CO₂²¹⁺ as an equilateral triangle: a lower bound from the local energy of a combination of Slater functions

An electron moves around these fixed nuclei, with positions (x, y, z) in bohr:
  1: charge 6 at (0.114, 0, 0)
  2: charge 8 at (−0.024, 0.08, 0)
  3: charge 8 at (−0.024, −0.08, 0)
E is the ground-state energy. In atomic units, without the constant repulsion between the nuclei, H = −∇²/2 + V, where V is the sum over the nuclei of −(charge)/(distance from the nucleus). Write Δ for ∇².
A variational calculation with many Gaussians gives E ≈ −126.39 (computed). The task is to prove a lower bound without a basis set.

Terms that are alike share a coefficient, and are written as sums:
  Σ is over all the nuclei
  Σ_A is over nucleus 1
  Σ_B is over nuclei 2 and 3
  Σ_K is over the pairs (1, 2) and (1, 3), 0.16 apart
  Σ_L is over the pair (2, 3), 0.16 apart
  Σ_T is over the triple (1, 2, 3)
Inside a sum, a, b and d are the electron's distances from the first, second and third nucleus. So |∇a| = 1 and Δa = 2/a, and c = ∇a·∇b is the cosine of the angle between the directions to the two nuclei. Also r² = x² + y² + z².

For a positive function P, which may have cusps but no kink across a surface, the local energy of φ = P is
  W = Hφ/φ = V − ΔP/(2P).
For any state ψ, integration by parts gives ⟨ψ|H − W|ψ⟩ = ∫|∇ψ − ψ∇φ/φ|²/2 ≥ 0, so E ≥ inf W (Barta's inequality). If P is a linear combination of fixed functions, W ≥ a given bound is one linear constraint on the coefficients for each point, so the best bound comes from linear programs, and needs no integrals. Only a few constraints are active. Adding a multiple of f to P changes W at the rate ((V − W)f − Δf/2)/P. The sum of these rates, weighted by the active constraints' Lagrange multipliers, is the rate at which the best bound starts to change, so it gives the coefficient's sign. The exception is an f that outgrows P far away, as a negative coefficient would then make P negative. Limits are for ε → 0⁺. Where W diverges, the constraint is that its leading coefficient is not negative, and the rates are those of that coefficient. The rates use the printed coefficients. Multipliers and optimized values are only computed. The multipliers add up to 1, apart from those where W diverges, and negligible ones are left out. “Proved” means that P > 0 and W ≥ the bound were verified for all configurations by interval arithmetic on boxes, with 1/r as a coordinate far away, and with each pole bounded through its coefficient. Proved bounds are rounded down, and the gaps and their percentages come from the bounds and E as printed.

Far away, W tends to −k²/2 if P falls off as exp(−kr), so the bound can only approach E if k ≤ √(−2E) ≈ 15.9. Start with equal orbitals on all the nuclei, P = Σ(exp(−13a)). At a nucleus, W has a pole with coefficient 13/P minus the charge. For one nucleus of each kind:
  nucleus 1: P ≈ 1.251, coefficient 4.392
  nucleus 2: P ≈ 1.251, coefficient 2.392
No pole is negative, and E ≥ −184 is proved, which leaves a gap of 58 to the computed E. W is lowest at (0.01, 0, 0), 0.087 from nuclei 2 and 3, which is constraint (1).

Each new term comes from a scan of simple ones, with exponents and constants sized from the variational calculation. Every candidate in turn is added, with all the coefficients roughly optimized, and is set aside if that fails or makes them very large. One of the rest is picked by how close its bound comes to the computed E, with a penalty for a long formula. The other candidates shown are sampled afterwards, favouring those that gain, but leaving out any that beat it or nearly tie. Pairs of the candidates shown are tried too, though some may be skipped. A pair is kept only if it looks clearly better than those tried that include the term picked and have no tiny coefficient. The search also tries dropping a term that it added earlier. These tries are reported only when they are adopted.

Round 1. About 80 candidates are tried for a term βf, including these:
  f = Σ_A(exp(−13a)/(0.3 + a)), Δf = Σ_A((−26/(a(0.3 + a)) + 169/(0.3 + a) − 2/(a(0.3 + a)²) + 26/(0.3 + a)² + 2/(0.3 + a)³) exp(−13a)).
  f = exp(−20√(0.01 + r²)), Δf = (400r²/(0.01 + r²) + 20r²/((0.01 + r²)√(0.01 + r²)) − 60/√(0.01 + r²)) exp(−20√(0.01 + r²)).
  f = Σ_K(exp(−13a)/(0.1 + b)), Δf = Σ_K((−26/(a(0.1 + b)) + 169/(0.1 + b) − 2/(b(0.1 + b)²) + 26c/(0.1 + b)² + 2/(0.1 + b)³) exp(−13a)).
  f = exp(−13√(0.01 + r²)), Δf = (169r²/(0.01 + r²) + 13r²/((0.01 + r²)√(0.01 + r²)) − 39/√(0.01 + r²)) exp(−13√(0.01 + r²)).
  f = Σ_A(a² exp(−20a)), Δf = Σ_A((6 − 120a + 400a²) exp(−20a)).
  f = Σ_B(exp(−13a)), Δf = Σ_B((169 − 26/a) exp(−13a)).
  f = Σ_L(exp(−2.6a − 10.4b) + exp(−10.4a − 2.6b)), Δf = Σ_L((−5.2/a − 20.8/b + 6.76(17 + 8c)) exp(−2.6a − 10.4b) + (−20.8/a − 5.2/b + 6.76(17 + 8c)) exp(−10.4a − 2.6b)).
With all the coefficients optimized again:
  f | rate at (1) | best β | bound
  Σ_A(exp(−13a)/(0.3 + a)) | −23 | −0.16 | −180
  exp(−20√(0.01 + r²)) | 35 | 3.1 | −146
  Σ_K(exp(−13a)/(0.1 + b)) | 130 | 0.065 | −181
  exp(−13√(0.01 + r²)) | 40 | 1.2 | −158
  Σ_A(a² exp(−20a)) | 0.062 | 110 | −179
  Σ_B(exp(−13a)) | 5.0 | 0.69 | −182
  Σ_L(exp(−2.6a − 10.4b) + exp(−10.4a − 2.6b)) | 38 | 1.0 | −170
Keep exp(−20√(0.01 + r²)), so that P = Σ(exp(−13a)) + β exp(−20√(0.01 + r²)).
With β = 3, E ≥ −146.2 is proved, which leaves a gap of 20.
At the optimum, the active constraints are:
  (1) (0.046, 0.074, 0), 0.070 from nucleus 2: multiplier 0.66
  (2) (−0.005, 0.06, 0), 0.028 from nucleus 2: multiplier 0.34

Round 2. About 80 candidates are tried for a term γf, including these:
  f = y² exp(−20√(0.01 + r²)), Δf = (2 + 400r²y²/(0.01 + r²) + 20r²y²/((0.01 + r²)√(0.01 + r²)) − 140y²/√(0.01 + r²)) exp(−20√(0.01 + r²)).
  f = Σ_K((a + b) exp(−6.5a − 6.5b)), Δf = Σ_K((2/a − 13(a + b)/a + 2/b − 13(a + b)/b − 26(1 + c) + 84.5(1 + c)(a + b)) exp(−6.5a − 6.5b)). It outgrows P far away, so γ ≥ 0.
  f = Σ_K((a − b) exp(−13a)), Δf = Σ_K((2/a − 2/b − 52 + 26b/a + 169a − 169b + 26c) exp(−13a)).
  f = Σ_B(exp(−13a)/(0.3 + a)), Δf = Σ_B((−26/(a(0.3 + a)) + 169/(0.3 + a) − 2/(a(0.3 + a)²) + 26/(0.3 + a)² + 2/(0.3 + a)³) exp(−13a)).
  f = x² exp(−20√(0.01 + r²)), Δf = (2 + 400r²x²/(0.01 + r²) + 20r²x²/((0.01 + r²)√(0.01 + r²)) − 140x²/√(0.01 + r²)) exp(−20√(0.01 + r²)).
With all the coefficients optimized again:
  f | rates at (1), (2) | weighted sum | best γ | bound
  y² exp(−20√(0.01 + r²)) | 0.059, −0.000073 | 0.039 | 73 | −144.6
  Σ_K((a + b) exp(−6.5a − 6.5b)) | −3.9, −17 | −8.4 | no gain (meaning under about 1% of what is left to gain)
  Σ_K((a − b) exp(−13a)) | 8.7, 5.3 | 7.5 | 1.1 | −137.8
  Σ_B(exp(−13a)/(0.3 + a)) | −0.48, 260 | 88 | 0.068 | −143.8
  x² exp(−20√(0.01 + r²)) | −0.021, −0.073 | −0.039 | −44 | −145.1
Keep Σ_K((a − b) exp(−13a)), so that P = Σ(exp(−13a)) + β exp(−20√(0.01 + r²)) + γ Σ_K((a − b) exp(−13a)).
With γ = 1.15 and β = 2, E ≥ −138.1 is proved, which leaves a gap of 12.
At the optimum, the active constraints are:
  (1) (−0.009, 0.05, 0), 0.034 from nucleus 2: multiplier 1
  (2) (0.114 + ε, 0, 0), on nucleus 1: the coefficient of 1/ε in W, multiplier 1.2

Round 3. About 80 candidates are tried for a term δf, including these:
  f = Σ_K(exp(−13b)/(0.1 + a)), Δf = Σ_K((−26/(b(0.1 + a)) + 169/(0.1 + a) − 2/(a(0.1 + a)²) + 26c/(0.1 + a)² + 2/(0.1 + a)³) exp(−13b)).
  f = Σ_T((a + b + d) exp(−4.4a − 4.4b − 4.4d)).
  f = Σ_B(exp(−13a)).
  f = Σ_K(exp(−6.5a − 6.5b)/(a + b)), Δf = Σ_K((−13/(a(a + b)) − 13/(b(a + b)) + 84.5(1 + c)/(a + b) − 2/(a(a + b)²) − 2/(b(a + b)²) + 26(1 + c)/(a + b)² + 4(1 + c)/(a + b)³) exp(−6.5a − 6.5b)).
  f = Σ_L(exp(−6.5a − 6.5b)/(a + b)), Δf = Σ_L((−13/(a(a + b)) − 13/(b(a + b)) + 84.5(1 + c)/(a + b) − 2/(a(a + b)²) − 2/(b(a + b)²) + 26(1 + c)/(a + b)² + 4(1 + c)/(a + b)³) exp(−6.5a − 6.5b)).
  f = Σ_K(exp(−10.4a − 2.6b)), Δf = Σ_K((−20.8/a − 5.2/b + 6.76(17 + 8c)) exp(−10.4a − 2.6b)).
With all the coefficients optimized again:
  f | rates at (1), (2) | weighted sum | best δ | bound
  Σ_K(exp(−13b)/(0.1 + a)) | 220, 10 | 230 | 0.028 | −135.1
  Σ_T((a + b + d) exp(−4.4a − 4.4b − 4.4d)) | −10, −0.38 | −10 | −0.53 | −136.0
  Σ_B(exp(−13a)) | 22, −1.5 | 20 | 0.044 | −137.3
  Σ_K(exp(−6.5a − 6.5b)/(a + b)) | 240, 30 | 280 | 0.014 | −136.5
  Σ_L(exp(−6.5a − 6.5b)/(a + b)) | 390, −2.4 | 390 | 0.0047 | −137.2
  Σ_K(exp(−10.4a − 2.6b)) | −41, 5.9 | −34 | −0.022 | −137.4
Keep Σ_K(exp(−13b)/(0.1 + a)), so that P = Σ(exp(−13a)) + β exp(−20√(0.01 + r²)) + γ Σ_K((a − b) exp(−13a)) + δ Σ_K(exp(−13b)/(0.1 + a)).
With δ = 0.03, γ = 1.1 and β = 3.4, E ≥ −135.2 is proved, which leaves a gap of 8.8.
At the optimum, the active constraints are:
  (1) (−0.12, 0, 0), 0.12 from nuclei 2 and 3: multiplier 0.796
  (2) (−0.023, 0.052, 0), 0.028 from nucleus 2: multiplier 0.2
  (3) (0.134, 0, 0), 0.020 from nucleus 1: multiplier 0.004

Round 4. So far k = 13. Try other values in P = Σ(exp(−ka)) + β exp(−20√(0.01 + r²)) + γ Σ_K((a − b) exp(−ka)) + δ Σ_K(exp(−kb)/(0.1 + a)), optimizing the coefficients for each:
  k = 11: set aside (meaning that the optimization failed, or made a coefficient far larger)
  k = 12: set aside
  k = 13: −135.1
  k = 14: −137.8
  k = 15: −142.6
So k stays at 13.

Round 5. About 70 candidates are tried for a term ηf, including these:
  f = Σ_K(a² exp(−13b)), Δf = Σ_K((6 − 26a²/b + 169a² − 52ac) exp(−13b)). It outgrows P far away, so η ≥ 0.
  f = Σ_B(a² exp(−20a)), Δf = Σ_B((6 − 120a + 400a²) exp(−20a)).
  f = Σ_K(ab exp(−6.5a − 6.5b)), Δf = Σ_K((2a/b + 2b/a − 13a(2 + c) − 13b(2 + c) + 2c + 84.5ab(1 + c)) exp(−6.5a − 6.5b)). It outgrows P far away, so η ≥ 0.
  f = Σ_L((a − b) exp(−13a) + (b − a) exp(−13b)), Δf = Σ_L((2/a − 2/b − 52 + 26b/a + 169a − 169b + 26c) exp(−13a) + (−2/a + 2/b − 52 + 26a/b − 169a + 169b + 26c) exp(−13b)).
  f = Σ_B(a² exp(−40a)), Δf = Σ_B((6 − 240a + 1600a²) exp(−40a)).
  f = Σ_A(exp(−20a)), Δf = Σ_A((400 − 40/a) exp(−20a)).
With all the coefficients optimized again:
  f | rates at (1), (2), (3) | weighted sum | best η | bound
  Σ_K(a² exp(−13b)) | 1.1, −1.6, −0.60 | 0.55 | no gain
  Σ_B(a² exp(−20a)) | 0.28, −0.78, −0.44 | 0.065 | 3.5 | −135.0
  Σ_K(ab exp(−6.5a − 6.5b)) | 0.17, −1.4, −4.7 | −0.16 | no gain
  Σ_L((a − b) exp(−13a) + (b − a) exp(−13b)) | 6.6, −3.6, 1.2 | 4.5 | 1.7 | −132.8
  Σ_B(a² exp(−40a)) | −0.017, −0.12, −0.028 | −0.038 | −25 | −134.9
  Σ_A(exp(−20a)) | −1.9, −11, 420 | −2.0 | no gain
Keep Σ_L((a − b) exp(−13a) + (b − a) exp(−13b)), so that P = Σ(exp(−13a)) + β exp(−20√(0.01 + r²)) + γ Σ_K((a − b) exp(−13a)) + δ Σ_K(exp(−13b)/(0.1 + a)) + η Σ_L((a − b) exp(−13a) + (b − a) exp(−13b)).
With η = 1.7, δ = 0.07, γ = 1.19 and β = 1, E ≥ −133.1 is proved, which leaves a gap of 6.7.
At the optimum, the active constraints are:
  (1) (0.036, 0.076, 0.078), 0.098 from nucleus 2: multiplier 0.83
  (2) (0.02, 0.12, 0), 0.059 from nucleus 2: multiplier 0.11
  (3) (0.15, 0, 0), 0.036 from nucleus 1: multiplier 0.06

Round 6. About 70 candidates are tried for a term ζf, including these:
  f = Σ_K(exp(−2.6a − 10.4b)), Δf = Σ_K((−5.2/a − 20.8/b + 6.76(17 + 8c)) exp(−2.6a − 10.4b)).
  f = Σ_B(a² exp(−13a)), Δf = Σ_B((6 − 78a + 169a²) exp(−13a)). It outgrows P far away, so ζ ≥ 0.
  f = exp(−20√(0.05 + r²)), Δf = (400r²/(0.05 + r²) + 20r²/((0.05 + r²)√(0.05 + r²)) − 60/√(0.05 + r²)) exp(−20√(0.05 + r²)).
  f = Σ_K(ab exp(−6.5a − 6.5b)). It outgrows P far away, so ζ ≥ 0.
With all the coefficients optimized again:
  f | rates at (1), (2), (3) | weighted sum | best ζ | bound
  Σ_K(exp(−2.6a − 10.4b)) | 5.8, 15, −27 | 4.8 | 0.43 | −131.6
  Σ_B(a² exp(−13a)) | −0.13, −0.93, −0.73 | −0.25 | no gain
  exp(−20√(0.05 + r²)) | 0.32, −0.14, −0.55 | 0.22 | 11 | −130.9
  Σ_K(ab exp(−6.5a − 6.5b)) | −0.019, −0.59, −2.4 | −0.22 | no gain
Keep exp(−20√(0.05 + r²)), so that P = Σ(exp(−13a)) + β exp(−20√(0.01 + r²)) + γ Σ_K((a − b) exp(−13a)) + δ Σ_K(exp(−13b)/(0.1 + a)) + η Σ_L((a − b) exp(−13a) + (b − a) exp(−13b)) + ζ exp(−20√(0.05 + r²)).
With ζ = 11, η = 1.6, δ = 0.1, γ = 1.06 and β = 0.8, E ≥ −131 is proved, which leaves a gap of 4.6.

In all, P = Σ(exp(−13a)) + 0.8 exp(−20√(0.01 + r²)) + 1.06 Σ_K((a − b) exp(−13a)) + 0.1 Σ_K(exp(−13b)/(0.1 + a)) + 1.6 Σ_L((a − b) exp(−13a) + (b − a) exp(−13b)) + 11 exp(−20√(0.05 + r²))
gives E ≥ −131. The gap is 3.6% of the binding energy, −E.